Barta bounds for the 7hφ level of OB¹²⁺ at R = 2

An electron in ℝ³ has H = −½Δ − 8/r_A − 5/r_B in atomic units, with A and B fixed 2 apart. With ξ = (r_A+r_B)/2 and η = (r_B−r_A)/2, 7hφ is ρ³e^(3iφ)f(ξ)g(η), in cylindrical ρ and φ, where f has one node and g has 2 nodes. We enclose its energy E without any integral.

Bounds are rounded outwards (lower ones down, upper ones up). Gaps come from the printed bounds.

For E = −(1/2)p², 2r_Ar_B(H−E) acts on fg as the sum of
X = −(ξ²−1)∂² − 8ξ∂ + p²(ξ²−1) − 26ξ and Y = −(1−η²)∂² + 8η∂ + p²(1−η²) − 6η.
X's second eigenvalue α and Y's third β grow with p and cancel at 7hφ, so α + β ≥ 0 at some p proves E ≥ −(1/2)p². Barta's inequality, applied between the nodes, keeps them within the ranges of Xf/f and Yg/g for trial functions with the right numbers of nodes. These ratios have poles unless Xf and Yg vanish at the nodes.

From below, take p = 1.856, t = (ξ−1)/(ξ+1) in [0,1), and f = (ξ+1)^(3.005) e^(−1.856ξ)h(t). Then Xf/f has the term (3.712×7.005 − 26)ξ ≥ 0.00256, and the rest is −23.1746 − 18.0450t − [t(1−t)²h″ + (4 − 3.414t − 8.01t²)h′]/h. Put h = (t−0.5404)exp(∫v dt) with v = ℓ + (t−0.5404)(−0.333), where ℓ ≈ 0.8064 has the least degree that makes Xf vanish at 0.5404. That makes the rest
−19.7181 − 2.9554t + 5.7558t² − 4.0660t³ + 0.8787t⁴ − 0.1109t⁵,
whose turning and end values are −19.7181 at t = 0, −20.2195 at 0.43, −20.1568 at 0.81 and −20.2158 at 1. Adding the ξ term's 0.00256, α ≥ −20.217.
Put g = (η+0.245)(η−0.428)exp(∫v dη) with v = ℓ + (η+0.245)(η−0.428)(−0.018 − 0.002η), where ℓ ≈ 0.5040 + 0.2478η has the least degree that makes Yg vanish at −0.245 and 0.428. Then Yg/g = 3.4447 − 6η − 3.4447η² − (1−η²)(0.5072 + 0.2190η + 0.0393η² − 0.0109η³ − 0.0007η⁴ + (7×10⁻⁵)η⁵ + (4×10⁻⁶)η⁶) + 8η(0.5059 + 0.2513η − 0.0176η² − 0.002η³) − (−17.3073 − 2.1780η − 1.0057η² + 0.0713η³ + 0.008η⁴), the last bracket coming from differentiating the factor (η+0.245)(η−0.428). That is
20.2448 + 0.0062η + 0.0392η² + 0.0175η³ + 0.0160η⁴ − 0.0110η⁵ − 0.0007η⁶ + (7×10⁻⁵)η⁷ + (4×10⁻⁶)η⁸,
whose turning and end values are 20.2864 at η = −1, 20.2446 at −0.08 and 20.3121 at 1. So β ≥ 20.244, α + β ≥ 0.027, and E ≥ −(1/2)(1.856)² ≥ −1.7224. Here and below, coefficients are shown rounded, but each step and value uses the exact ones.

From above, take p = 1.853, and f = (ξ+1)^(3.0156) e^(−1.853ξ)h(t). Then Xf/f has the term (3.706×7.0156 − 26)ξ ≤ −0.0001864, and the rest is −23.2382 − 18.1406t − [t(1−t)²h″ + (4 − 3.3808t − 8.0312t²)h′]/h. Put h = (t−0.54136)exp(∫v dt) with v = ℓ + (t−0.54136)(−0.5455), where ℓ ≈ 0.8076 has the least degree that makes Xf vanish at 0.54136. That makes the rest
−20.2612 − 1.4225t + 5.7618t² − 6.6652t³ + 1.7985t⁴ − 0.2976t⁵,
whose turning and end values are −20.2612 at t = 0, −20.3678 at 0.17, −20.2594 at 0.53 and −21.0863 at 1. Adding the ξ term's −0.0001864, α ≤ −20.259.
Put g = (η+0.2451)(η−0.4276)exp(∫v dη) with v = ℓ + (η+0.2451)(η−0.4276)(−0.0183 − 0.0032η), where ℓ ≈ 0.5029 + 0.2424η has the least degree that makes Yg vanish at −0.2451 and 0.4276. Then Yg/g = 3.4336 − 6η − 3.4336η² − (1−η²)(0.5009 + 0.2130η + 0.0331η² − 0.0120η³ − 0.0013η⁴ + 0.0001η⁵ + (1×10⁻⁵)η⁶) + 8η(0.5048 + 0.2461η − 0.0177η² − 0.0032η³) − (−17.3250 − 2.1721η − 0.9892η² + 0.0720η³ + 0.0128η⁴)
= 20.2577 − 0.0023η − 0.0078η² + 0.0112η³ − 0.0041η⁴ − 0.0121η⁵ − 0.0013η⁶ + 0.0001η⁷ + (1×10⁻⁵)η⁸,
whose turning and end values are 20.2476 at η = −1, 20.2578 at −0.12 and 20.2414 at 1. So β ≤ 20.258, α + β ≤ −0.001, and E ≤ −(1/2)(1.853)² ≤ −1.7168.

At p = 1.856, α's floor −20.217 becomes −24.54 with the node 0.5404 at 0.5304, −22.15 with the node 0.5404 at 0.5504 and −20.33 without the coefficient −0.333. At p = 1.856, β's floor 20.244 becomes 17.41 with the node −0.245 at −0.295, 12.19 with the node −0.245 at −0.195, 11.21 with the node 0.428 at 0.378, 16.72 with the node 0.428 at 0.478, 20.13 without the coefficient −0.018 and 20.244 without the coefficient −0.002. Without (ξ+1)^(3.005), Xf/f would fall like −11.152ξ and give no bound.

Tuning p, the nodes and the polynomials in the two exponents, of the listed degrees in t and η, gives these bounds on E. It starts from a fit to the finite-difference results below. The slack is how far the floors lie under α and β at the true p.
degrees | lower | upper | gap/(−E) | slack under α, β | time
1, 2 | −1.728 | −1.663 | 3.8% | 0.1, 0.06 | 80 ms
1, 3 | −1.726 | −1.666 | 3.5% | 0.1, 0.002 | 70 ms
2, 4 | −1.7204 | −1.7170 | 0.20% | 0.03, 0.0005 | 70 ms
2, 5 | −1.7204 | −1.7170 | 0.20% | 0.03, 1×10⁻⁵ | 80 ms
3, 6 | −1.71916 | −1.71864 | 0.030% | 0.001, 3×10⁻⁶ | 80 ms
4, 8 | −1.719122 | −1.719096 | 0.0015% | 0.0003, <10⁻⁶ | 0.1 s
5, 10 | −1.7191099 | −1.7191059 | 0.00023% | 1×10⁻⁵, <10⁻⁶ | 0.1 s

Finite differences, uncertified, give E ≈ −1.71911 and α = −β ≈ −20.26, with f vanishing at t ≈ 0.541 and g vanishing at η ≈ −0.245 and 0.428.